Weighted clusters for the mixed-field Ising antiferromagnet on the pendant-spin prismatic pentagonal lattice, J = (1, 1, 1, 1, 1), g = 2, h = 0.8

Spins 1/2 with Pauli matrices X, Y, Z sit on the infinite prismatic pentagonal lattice with one extra site hanging from every site. Its 2D cell has six sites (A, B1, B2, C1, C2, D), and B2(−1,0) is B2 shifted by (−1,0) cells. Each cell's eight bonds form five symmetry classes:
class 1, J₁ = 1: B1–B2, B1–B2(−1,0) (making chains)
class 2, J₂ = 1: A–B1, A–B2(0,−1) (making three-site paths)
class 3, J₃ = 1: A–A(1,0) (making chains)
class 4, J₄ = 1: B1–C1, B2–C2 (to the pendant sites, making dimers)
class 5, J₅ = 1: A–D (to the pendant sites, making dimers)
H = Σ J ZᵢZⱼ − h Σ Xᵢ − g Σ Zᵢ counts each bond once, with g = 2 and h = 0.8. Bound the ground-state energy per site, e.

Bounds are rounded outwards (lower ones down, upper ones up). Unless stated otherwise, gaps and percentages come from the printed numbers.

Let z₁, z₂, z₃, z₄, z₅ be the means of ⟨ZZ⟩ over each class, x(A), x(B), x(C), x(D) those of ⟨X⟩ over each letter's sites and m(A), m(B), m(C), m(D) those of ⟨Z⟩ over each letter's sites. Then e = (1/3)z₁ + (1/3)z₂ + (1/6)z₃ + (1/3)z₄ + (1/6)z₅ − (2/15)x(A) − (4/15)x(B) − (4/15)x(C) − (2/15)x(D) − (1/3)m(A) − (2/3)m(B) − (2/3)m(C) − (1/3)m(D). A site's X term anticommutes with its half of its bonds plus its Z term, of norm 4.5 at an A site, 4 at a B site, 2.5 at a C site and 2.5 at a D site. Their squares add, so e ≥ −(1/6)√(0.8² + 4.5²) − (1/3)√(0.8² + 4²) − (1/3)√(0.8² + 2.5²) − (1/6)√(0.8² + 2.5²) ≥ −3.4340.

Any state bounds e from above. These repeat a unit along the given cell vectors, perhaps with commuting or disjoint gates on top, so that interval arithmetic can evaluate them on the infinite lattice.
optimized unit | repeated by | e ≤
24 unentangled spins | (2,0) (1,−2) | −1.7667
24 spins with 32 commuting gates exp(−iθSᶻSᶻ), one a bond, in local axes | (2,0) (1,−2) | −1.7750
one 16-site and one 8-site cluster | (2,0) (1,−2) | −1.7724
one 16-site and one 8-site cluster joined by three 4-site gates | (2,0) (1,−2) | −1.7778

For Anderson's cluster bound, spread one cell's total couplings, 2 for z₁, 2 for z₂, 1 for z₃, 2 for z₄, 1 for z₅, −0.8 for x(A), −1.6 for x(B), −1.6 for x(C), −0.8 for x(D), −2 for m(A), −4 for m(B), −4 for m(C) and −2 for m(D), over the matching terms in a cluster, to make an operator W. Averaged over its symmetry copies, ⟨W⟩ = 6e in the ground state, so e ≥ λ/6 for its lowest eigenvalue λ. The weights can be tuned, and other terms added with weights that cancel over equivalent places, since neither changes that average. These are three of 16 clusters tried with tuned weights, each the best trade-off of bound and simplicity in its size range, except II, picked as a weaker contrast:
I, B1 with its four neighbours and five further sites: B1, C1, A, D, B2, B2(−1,0), B1(1,0), B1(−1,0), A(1,0), A(−1,0)
II, a class-2 bond with six of its seven neighbours and two further sites: A, B1, D, B2(0,−1), B2, B2(−1,0), A(1,0), A(−1,0), C2, C2(−1,0)
III, B1 with its four neighbours and seven further sites: B1, C1, A, D, B2, B2(−1,0), B1(1,0), B1(−1,0), A(1,0), A(−1,0), A(0,1), A(−1,1)

The table has certified lower bounds on e, with the number of free weights in brackets. The gap is from a row's best bound to the best trial state's energy, relative to that energy's magnitude, 1.7778.
cluster | sites | bonds by class | equal weights | tuned weights | added pair terms | gap | seconds
I | 10 | 4+3+2+1+1 | −2.2161 | −1.8323 (8) | −1.8071 (34) | 1.6% | 2
II | 10 | 2+2+2+2+1 | −2.5463 | −1.9848 (7) | −1.8238 (34) | 2.6% | 1
III | 12 | 4+5+3+1+1 | −2.1814 | −1.8178 (12) | −1.8010 (72) | 1.3% | 22
On III, tuned weights close 90% of the gap from −2.1814 and added pair terms 4.2%.

Number the sites of I from 1 to 10. Each row's terms share its weight evenly.
for | terms | equal weight | mean in a ground state of that W | tuned weight
z₁ | 1–5, 1–6 | 1 | −0.954 | 1.1
z₁ | 5–7, 6–8 | 1 | −0.704 | 0.9
z₂ | 1–3 | 2/3 | 0.870 | 1.08
z₂ | 7–9, 8–10 | 4/3 | −0.714 | 0.92
z₃ | 3–9, 3–10 | 1 | −0.883 | 1
z₄ | 1–2 | 2 | −0.943 | 2
z₅ | 3–4 | 1 | −0.870 | 1
x(A) | 3 | −4/15 | 0.429 | −0.48
x(A) | 9, 10 | −8/15 | 0.196 | −0.32
x(B) | 1 | −0.32 | 0.222 | −0.8
x(B) | 5, 6 | −0.64 | 0.202 | −0.3
x(B) | 7, 8 | −0.64 | 0.694 | −0.5
x(C) | 2 | −1.6 | 0.262 | −1.6
x(D) | 4 | −0.8 | 0.274 | −0.8
m(A) | 3 | −2/3 | −0.895 | −1.52
m(A) | 9, 10 | −4/3 | 0.974 | −0.48
m(B) | 1 | −0.8 | −0.974 | −2.68
m(B) | 5, 6 | −1.6 | 0.978 | −0.71
m(B) | 7, 8 | −1.6 | −0.711 | −0.61
m(C) | 2 | −4 | 0.965 | −4
m(D) | 4 | −2 | 0.960 | −2
Equal weights let m(B) be −0.974 on site 1 but 0.978 on the equivalent site 5. Tuning gives these two terms the weights −2.7 and −0.36, and both means become 0.212 in a mixture of the tuned W's lowest states. With these rounded weights, interval Cholesky factorization proves W ≥ −10.9946, so e ≥ −1.8325. The table's −1.8323 comes from a separate certificate, with the weights tuned to seven decimals.

That optimum still tells apart operators that the lattice makes equivalent. Added terms equalize the sets (a), (b) and (c) in turn, each the best of up to four tried, using three of the 26 further free weights.
set | added terms | mean just before its turn | weight
(a) | Z₁Z₇, Z₁Z₈ | −0.007 | −0.31
(a) | Z₅Z₆ | 0.558 | 0.31
(b) | Z₃Z₅, Z₃Z₆ | 0.235 | 0.37
(b) | Z₅Z₉, Z₆Z₁₀ | 0.035 | −0.37
(c) | X₁X₇, X₁X₈ | 0.310 | −0.15
(c) | X₅X₆ | 0.506 | 0.15
The 21 earlier weights are now 1.96, 0.04, 1.61, 0.39, 1, 2, 1, −0.55, −0.25, −1.27, −0.36, 0.03, −1.6, −0.8, −1.7, −0.3, −3.08, −0.8, −0.12, −4, −2. With this rounding, W ≥ −10.8634, so e ≥ −1.8106, a gain of 0.0219. With unrounded weights, the three steps bring 50%, 38% and 12% of the gain. The table's −1.8071 comes from a separate certificate, with all 34 free weights tuned to seven decimals.

The best lower bound is the table's entry for III with added pair terms, whose certificate isn't printed. So −1.8010 ≤ e ≤ −1.7778, which is 0.0111 to 0.0343 below the unentangled state's −1.7667.
uncertified mean | optimum of cluster III | best trial state | difference × coefficient in e
z₁ | −0.4574 | −0.7598 | −0.1008
z₂ | −0.4621 | −0.4008 | 0.0204
z₃ | −0.4909 | −0.1768 | 0.0524
z₄ | 0.0685 | −0.0242 | −0.0309
z₅ | 0.0462 | 0.1930 | 0.0245
x(A) | 0.5596 | 0.5373 | 0.0030
x(B) | 0.5763 | 0.4338 | 0.0380
x(C) | 0.4664 | 0.4451 | 0.0057
x(D) | 0.4608 | 0.4875 | −0.0036
m(A) | 0.1448 | 0.3069 | −0.0540
m(B) | 0.1716 | 0.0647 | 0.0713
m(C) | 0.8653 | 0.8754 | −0.0067
m(D) | 0.8686 | 0.8568 | 0.0039
The last column adds up to 0.0232, which is cluster III's gap.

Retuning cluster I, without added terms, at other values of g gives these bounds, beside some of its uncertified means:
g | e ≥ | m(A) | m(B) | m(C) | m(D)
0.5 | −1.3210 | 0.01 | 0.03 | 0.21 | 0.21
1 | −1.4178 | 0.03 | 0.07 | 0.49 | 0.50
1.5 | −1.5954 | 0.05 | 0.14 | 0.74 | 0.75
2.5 | −2.1038 | 0.08 | 0.28 | 0.92 | 0.93
3 | −2.3985 | 0.10 | 0.36 | 0.95 | 0.95
4 | −3.0649 | 0.24 | 0.63 | 0.97 | 0.97
Used as a trial state at another g, the original ground state has energy e + (−(1/6)m(A) − (1/3)m(B) − (1/3)m(C) − (1/6)m(D))(g − 2), which can't be below that row's bound. Since e ≤ −1.7778, g = 3 gives (1/6)m(A) + (1/3)m(B) + (1/3)m(C) + (1/6)m(D) ≤ (−2.3985 + 1.7778)/(−1) ≤ 0.621 and g = 1.5 gives (1/6)m(A) + (1/3)m(B) + (1/3)m(C) + (1/6)m(D) ≥ (−1.5954 + 1.7778)/0.5 ≥ 0.364.